Eleven spin-½ electrons on Haldane's sphere at 2l = 10 with V₁ repulsion, total spin 5/2

N = 11 spin-½ electrons share the 11 orbitals of one Landau level on a sphere, a finite shell with l = 5. That is the value 2l = N − 1 of the ferromagnetic ν = 1 state. With n_m the number of pairs of angular momentum 2l − m (spin triplets for odd m, singlets otherwise), and Haldane's pseudopotentials V_m as coefficients,
H = n₁.
Bound the lowest energy E with total spin S = 5/2.

After allowing for any numerical error, bounds are rounded outwards (lower ones down, upper ones up), and the certificate's constant down. Gaps come from the printed numbers.

The 11 numbers n_m ≥ 0 sum to 55, of which S(S + 1)/2 + 3N(N − 2)/8 = 83/2 are triplets. Spread evenly over the pair states they give 14.34, the mean energy of all 24,200 states with S = S_z = 5/2. The best S = 5/2 vector in 1,525 occupation states (0.2 s) gives E ≤ 10.77. Gaps to the upper bound are given as shares of the 3.57 gained below that mean.

Minimizing ⟨H⟩ over mean n_m, under conditions that every state obeys, bounds E from below. The rank-k density multipole has the square G_k = 11 + 2 Σ R_k(m) n_m ≥ 0, where the 6j symbol in R_k(m) = 11(−1)^m{5 5 10−m; 5 5 k} makes it a polynomial in x = (10 − m)(11 − m)/60 − 1: R₁ = x, R₂ = (60 x² + x − 20)/39. The spin density gives G′_k = 33 + 2 (Σ_triplet − 3 Σ_singlet) R_k n_m ≥ 0.
The G_k with k ≤ 8 leave the bound at the trivial 0.
With G₁, …, G₁₀ alone, the minimum 1.34 has n₀ ≈ 11.73, n₁ ≈ 1.34, n₃ ≈ 18.84, n₄ ≈ 1.77, n₅ ≈ 11.32, n₇ ≈ 7.00 and n₉ ≈ 3.00, where R₁₀ ≈ 3×10⁻⁶, −6×10⁻⁵, −0.004, 0.017, −0.058, −0.330, −0.833 and G₁ = G₇ = G₈ = G₉ = G₁₀ = 0.
Each row gives the bound, and the multipole that its minimum violates most (relative to its constant term), both from unrounded n_m.
conditions | E ≥ | gap | worst multipole | time
G_k, k ≤ 8 | 0.00 | 302% | G′₁ = −58 | 2 ms
G_k, k ≤ 10 | 1.34 | 264% | G′₁ = −52 | 2 ms
all G_k, G′_k | 5.66 | 143% | all ≥ 0 | 5 ms

A rounded certificate for the full linear program subtracts
0.3911 G₁ + 0.2006 G₂ + 0.1038 G₆ + 0.2227 G₇ + 0.1156 G₈ + 0.1243 G′₁ + 0.036 G′₂ + 0.7269 (triplets − 83/2)
from H, leaving the constant 13.5046 and pair energies ≥ −0.1428. So E ≥ −55·0.1428 + 13.5046 ≥ 5.65. The best trial state's excess of 5.12 over that sits, by unrounded values, in G′₁ (33%), G′₂ (12%), G₇ (11%), n₆ (10%), G₂ (9%) and G₈ (8%), with the other 17% in smaller terms. The unrounded certificate, which isn't printed, proves the stronger 5.66.

For cubic O, O†O + OO† has no three-body part, so it constrains the n_m too. Its positivity for O = a†a†a† (T1: 25 blocks up to 4×4, 40 ms) gives 7.30 (gap 97%). Adding O = a†a†a (T2: 31 blocks up to 11×11, 90 ms) gives 8.65 (gap 59%). In all, 8.65 ≤ E ≤ 10.77, with the lower bound from the run with T2, whose own certificate isn't printed.

The mean n_m for m ≤ 9 at each optimum, and the structure factor from all the unrounded n_m (uncertified):
m | x | spread evenly | linear program | + T1, T2 | best trial
0 | 0.83 | 4.30 | 6.70 | 4.94 | 4.28
1 | 0.50 | 14.34 | 5.66 | 8.65 | 10.77
2 | 0.20 | 3.48 | 0 | 3.13 | 3.47
3 | −0.07 | 11.32 | 21.44 | 17.15 | 14.68
4 | −0.30 | 2.66 | 5.52 | 3.06 | 2.67
5 | −0.50 | 8.30 | 8.43 | 8.33 | 8.44
6 | −0.67 | 1.84 | 0 | 1.09 | 2.05
7 | −0.80 | 5.28 | 2.00 | 4.46 | 5.13
8 | −0.90 | 1.02 | 1.01 | 1.00 | 0.87
9 | −0.97 | 2.26 | 3.97 | 2.91 | 2.48
G_k/11 for k = 1, …, 10, linear program: 0, 0, 1.53, 2.53, 0.002, 0, 0, 0, 0.70, 0.35.
+ T1, T2: 0.01, 0.12, 0.95, 1.58, 0.57, 0.25, 0.15, 0.22, 0.47, 0.39.
Best trial: 0.06, 0.21, 0.80, 1.00, 0.63, 0.35, 0.23, 0.34, 0.48, 0.40.

The same conditions, spin by spin:
S | E ≥ | E ≤
1/2 | 5.62 | 6.65
3/2 | 6.73 | 8.06
5/2 | 8.65 | 10.77
7/2 | 11.33 | 13.67
9/2 | 14.78 | 16.48
11/2 | 19.00 | 19.01
So the ground state has S = 1/2. A Zeeman term −B S_z forces S = 11/2 when B > 4.23, and can't when 0 ≤ B < 2.74.